Two proposed lower bounds for three attracting masses, 3, 7 and 7

In the 3D continuum (ħ = 1), three particles with masses 3, 7 and 7 have
H = p₁²/6 + p₂²/14 + p₃²/14 − 1/r₁₂ − 2/r₁₃ − 2/r₂₃.
E is the bottom of the spectrum at zero total momentum, with no exchange symmetry imposed.
Test these claims.
(a) Give the pairs 10/17, 10/17 and 14/17 of their own relative kinetic energy, which divides their ground states by those numbers: E ≥ −1.05/(10/17) − 4.2/(10/17) − 7/(14/17).
(b) The local energy of exp(−1.05r₁₂ − 2.1r₁₃ − 7r₂₃/2) is at least its value for a large triangle, where the 1/r terms vanish and no cosine exceeds 1: E ≥ (−1.05 − 4.2 − 7 − 2.94 − 2.1 − 4.2)/4.

Final and intermediate bounds are rounded outwards (lower ones down, upper ones up), with their coefficients rounded in the safe direction. Gaps come from the printed bounds.

1. A trial state. Any state's mean energy bounds E from above. Put r₁₂ = x + y, r₁₃ = x + z, r₂₃ = y + z, with volume r₁₂r₁₃r₂₃ dx dy dz. For the weight exp(−αx − βy − γz), let Π = αβγ. In units of 1/Π³, the overlap (the integral of 1) is 2(α + β + γ)(αβ + αγ + βγ) − 4Π, and the integral of 1/r₁₂ is 2α²β² + (α + β + γ)Π. By parts, ψ = e^(−F) has ⟨p²⟩ = ⟨∇²F⟩/2. Take ψ = exp(−r₁₂ − 3r₁₃/2 − 5r₂₃/2).
ψ² has (α, β, γ) = (5, 7, 8), Π = 280 and overlap 2·20·131 − 4·280 = 4120. 1/r₁₂ gives 2·35² + 5600 = 8050, 1/r₁₃ gives 2·40² + 5600 = 8800 and 1/r₂₃ gives 2·56² + 5600 = 11872.
Then p₁² gives 8050 + (3/2)·8800 = 21250, p₂² gives 8050 + (5/2)·11872 = 37730 and p₃² gives (3/2)·8800 + (5/2)·11872 = 42880. The kinetic energy is (1/6)·21250 + (1/14)·37730 + (1/14)·42880 = 195290/21 and the net attraction is 8050 + 2·8800 + 2·11872 = 49394.
Multiplying the exponents by λ gives ⟨H⟩ ≤ 2.2572λ² − 11.988λ. At λ ≈ 2.656, E ≤ −11.988²/(4·2.2572) ≤ −15.91.

2. A bound that holds. Each of these momenta is conjugate to its pair's separation, and is squared using p₁ + p₂ + p₃ = 0:
k₁₂ = 0.7p₁ − 0.3p₂, k₁₂² = 0.7p₁² + 0.3p₂² − 0.21p₃²
k₁₃ = 0.8p₁ − p₃/5, k₁₃² = 0.8p₁² − 0.16p₂² + p₃²/5
k₂₃ = 0.56p₂ − 0.44p₃, k₂₃² = −0.2464p₁² + 0.56p₂² + 0.44p₃²
The kinetic energy is at least 0.0892k₁₂² + 0.169k₁₃² + 0.128k₂₃², term by term:
p₁²: 0.7·0.0892 + 0.8·0.169 − 0.2464·0.128 ≤ 1/6
p₂²: 0.3·0.0892 − 0.16·0.169 + 0.56·0.128 ≤ 1/14
p₃²: −0.21·0.0892 + 0.2·0.169 + 0.44·0.128 ≤ 1/14
As ak² − g/r ≥ −g²/(4a), E ≥ −(1/0.0892 + 4/0.169 + 4/0.128)/4 ≥ −16.54.

3. The claims.
(a) comes to −17.43 (rounded down), and is sound. At zero total momentum the pairs' kinetic energies add up to the total with the weights (mᵢ + mⱼ)/17, which are 10/17, 10/17 and 14/17.
(b) comes to −5.38 (rounded down), and is false: the trial state lies at least 10.53 below it. Those exponents are half the cusp values, so −1/(2r₁₂) − 1/r₁₃ − 1/r₂₃ is left over and the local energy has no lower bound.

Result: −16.54 ≤ E ≤ −15.91. Relative to the trial state's total binding, 15.91, the gaps are 4.0% (shared kinetic energy) and 9.6% (claim (a)).